Where the heavier nuclei go in HeH₅⁶⁺ as a piece of the simple cubic lattice

Sites 1–6 are fixed at (0,0,1), (0,1,1), (1,0,1), (1,1,1), (2,1,0) and (2,1,1), in units of 1.6. Arrangement I has He on 1; II has He on 2; III has He on 3; IV has He on 4; V has He on 5; VI has He on 6. The other sites hold protons. An electron in ℝ³ has H = −½Δ − Σ Zᵢ/rᵢ in atomic units, Zᵢ being the 6 charges and rᵢ its distances to them. How do I, II, III, IV, V and VI rank by the ground energy E, and by E + U with the nuclear repulsion U?

Bounds are rounded outwards (lower ones down, upper ones up). Differences and the percentage come from the printed bounds.

First, each one's point group, its repulsion, and the upper bound from an atomic orbital exp(−Zᵢrᵢ) on the best site:
I (C₁): U = 8/1.6 + 5/√5.12 + 1/√7.68 + 1/3.2 + 3/√12.8 + 2/√15.36 is in [9.23188, 9.23189]. Site 1 feels the potential 2/1.6 + 1/2.26 + 1/3.58 + 1/3.92 ≈ 2.23, and gives E ≤ −4.21.
II (C₁): U = 8/1.6 + 5/√5.12 + 1/√7.68 + 2/3.2 + 3/√12.8 + 1/√15.36 is in [9.28923, 9.28924]. Site 2 feels the potential 2/1.6 + 1/2.26 + 1/3.2 + 1/3.58 ≈ 2.28, and gives E ≤ −4.27.
III (C₁): U = 8/1.6 + 6/√5.12 + 2/√7.68 + 1/3.2 + 2/√12.8 + 1/√15.36 is in [9.50001, 9.50002]. Site 3 feels the potential 2/1.6 + 2/2.26 + 1/2.77 ≈ 2.50, and gives E ≤ −4.48.
IV (C₁): U = 9/1.6 + 6/√5.12 + 1/√7.68 + 1/3.2 + 2/√12.8 + 1/√15.36 is in [9.76416, 9.76417]. Site 4 feels the potential 3/1.6 + 2/2.26 ≈ 2.76, and gives E ≤ −4.74.
V (C₁): U = 7/1.6 + 5/√5.12 + 2/√7.68 + 1/3.2 + 3/√12.8 + 2/√15.36 is in [8.96773, 8.96774]. Site 5 feels the potential 1/1.6 + 1/2.26 + 1/2.77 + 1/3.58 + 1/3.92 ≈ 1.96, and gives E ≤ −3.95.
VI (C₁): U = 8/1.6 + 5/√5.12 + 1/√7.68 + 2/3.2 + 3/√12.8 + 1/√15.36 is in [9.28923, 9.28924]. Site 6 feels the potential 2/1.6 + 1/2.26 + 1/3.2 + 1/3.58 ≈ 2.28, and gives E ≤ −4.27.

By Lieb's monotonicity theorem, E can't fall if none of the 15 distances shrinks. No matching of equal nuclei does that for any two of I, II, III, IV, V and VI.

Write E = −k²/2. Relative to −½Δ + k²/2, each k/rᵢ has the eigenvalue 1/n on the nth shell of Sturmians (hydrogen orbitals with exponent k) about its site. Raising these to 1/(N+1) past shell N can only strengthen the attraction, and dropping them only weaken it, so finite matrices enclose E (Birman–Schwinger). The table has these enclosures, and how many of the 15 pairs they order.
N | I | II | III | IV | V | VI | by E | by E+U | time
2 | [−6.75, −2.81] | [−6.75, −2.81] | [−6.75, −2.87] | [−6.75, −2.97] | [−6.74, −2.58] | [−6.75, −2.77] | 0 | 0 | 0.2 s
4 | [−4.90, −3.78] | [−4.90, −3.85] | [−4.95, −4.06] | [−5.09, −4.28] | [−4.73, −3.57] | [−4.89, −3.83] | 0 | 0 | 0.4 s
6 | [−4.53, −4.13] | [−4.56, −4.21] | [−4.70, −4.45] | [−4.89, −4.67] | [−4.28, −3.89] | [−4.54, −4.18] | 5 | 0 | 1.2 s
8 | [−4.44, −4.26] | [−4.48, −4.33] | [−4.64, −4.52] | [−4.838, −4.744] | [−4.18, −4.00] | [−4.46, −4.30] | 12 | 0 | 7.4 s

N = 8 leaves open I/II, I/VI, II/VI in E, and I/II, I/III, I/IV, I/V, I/VI, II/III, II/IV, II/V, II/VI, III/IV, III/V, III/VI, IV/V, IV/VI, V/VI in E + U. The ground state is invariant under its point group, and the same shells give a floor ρ under the second invariant level. So an invariant Gaussian trial function with variance σ² has Temple's E ≥ ⟨H⟩ − σ²/(ρ − ⟨H⟩).
I: 678 functions (41 s) give E ≤ ⟨H⟩ ≤ −4.364137 and σ² ≤ 0.000175; with ρ = −3.64, E(I) ≥ −4.364137 − 0.000175/0.724137 ≥ −4.36438.
II: 678 functions (44 s) give E ≤ ⟨H⟩ ≤ −4.418178 and σ² ≤ 0.000121; with ρ = −3.62, E(II) ≥ −4.418178 − 0.000121/0.798178 ≥ −4.41833.
III: 678 functions (36 s) give E ≤ ⟨H⟩ ≤ −4.594905 and σ² ≤ 0.000120; with ρ = −3.54, E(III) ≥ −4.594905 − 0.000120/1.054905 ≥ −4.59502.
IV: 678 functions (38 s) give E ≤ ⟨H⟩ ≤ −4.800089 and σ² ≤ 0.000149; with ρ = −3.46, E(IV) ≥ −4.800089 − 0.000149/1.340089 ≥ −4.80021.
V: 678 functions (34 s) give E ≤ ⟨H⟩ ≤ −4.097488 and σ² ≤ 0.000102; with ρ = −3.67, E(V) ≥ −4.097488 − 0.000102/0.427488 ≥ −4.09773.
VI: 678 functions (34 s) give E ≤ ⟨H⟩ ≤ −4.396189 and σ² ≤ 0.000114; with ρ = −3.66, E(VI) ≥ −4.396189 − 0.000114/0.736189 ≥ −4.39635.

With the best bounds above, the differences in E are III − IV in [0.20506, 0.20531], II − III in [0.17657, 0.17685], VI − II in [0.02182, 0.02215], I − VI in [0.03180, 0.03222] and V − I in [0.26640, 0.26690]. So IV < III < II < VI < I < V. The widest enclosure is 0.035% of the least difference between IV and V, 0.702359. The differences in E + U are V − I in [0.00224, 0.00276], II − V in [0.00064, 0.00107], VI − II in [0.02181, 0.02216], III − VI in [0.01193, 0.01224] and IV − III in [0.05883, 0.05910]. So I < V < II < VI < III < IV. I beats V although its nuclei repel more.